A Delsarte–Yudin test of the axes through an eigenspace embedding of the triangular graph T(13) as a ground state of 1/r⁴ on ℝP⁶⁴

N = 78 undirected axes in ℝ⁶⁵ act as classical particles. Two at an angle θ have the distance r = sin θ. The energy E sums 1/r⁴ over all 3003 pairs, and E₀ is its minimum. The candidate is the axes through the vertices of the triangular graph T(13), which is distance-regular with intersection array {22, 10; 1, 4}, projected on the eigenspace −2 of its adjacency matrix and normalized.

Bounds are rounded outwards (lower ones down, upper ones up). Unlike other decimals, differences from a bound (also as percentages) use its printed value.

A vertex has 22, 55 others at graph distances 1, 2. The eigenvalue equation for the inner products t_i at distance i reads 22t₁ = −2, 1 + 11t₁ + 10t₂ = −2t₁, so they are −1/11, 1/55. Their squares sum to 6/5 over all vertices, which confirms the dimension 78/(6/5) = 65. For axes these inner products are squared.

With t = cos²θ, a pair has f(t) = 1/(1 − t)². The zonal polynomials of ℝP⁶⁴ are P₁ = (65t − 1)/64, P₂ = (1541t² − 134t + 1)/1408, P₃ = (119209t³ − 24495t² + 1035t − 5)/95744, … Decimals are calculated from unrounded values, and then rounded.
t | partners n | f | P₁ | P₂ | P₃
1/3025 | 55 | 1.0006615 | −37/2420 | 0.00067889 | −4.8677×10⁻⁵
1/121 | 22 | 14641/14400 | −7/968 | −1/644204 | 2.0346×10⁻⁵
So E/N = ½ Σ n f = 38.702288. The candidate's structure factors S_k = 1 + Σ n P_k are S₁ = 0, S₂ = 1.0373, S₃ = 0.99777, so it's a 1-design. Any configuration's S_k are sums of squares, and for h = Σ c_k P_k,
2E/N = 78c₀ − h(1) + Σ n (f − h) + Σ_(k≥1) c_k S_k.
A bound needs h ≤ f and c₁, c₂, … ≥ 0.

Interpolating f at its own 1/3025, 1/3025, 1/121, 1/121 gives Newton coefficients 1.0006615, 2.0019848, 3.0360767, 4.0872644, and h = 1.0330396 + 2.2630187 P₁ + 3.508071 P₂ + 3.2827307 P₃. It proves E₀/N ≥ 35.245, and misses the candidate by (c₂S₂ + c₃S₃)/2 ≈ 3.46.

With S₁ = 0 the 77 partners have the mean t = 1/385, so Jensen's inequality suggests a tangent there. At t = 1/385, f = 148225/147456 and f′ = 2.0156657, so the tangent is h = 741125/718848 + 1.9846555 P₁. The slack f − h = (148225/28311552)(t − 1/385)²(577 − 385t)/(1 − t)² is nonnegative on [0, 1). Hence E₀/N ≥ (78c₀ − h(1))/2 = (78 × 741125/718848 − 148225/49152)/2, and
38.70078 ≤ E₀/N ≤ 38.70229.

These bounds differ by 0.00151, which is 0.14% of the 1.07 saved over random positions. Of the slack, 28.4% comes from t = 1/3025 and 71.6% from t = 1/121.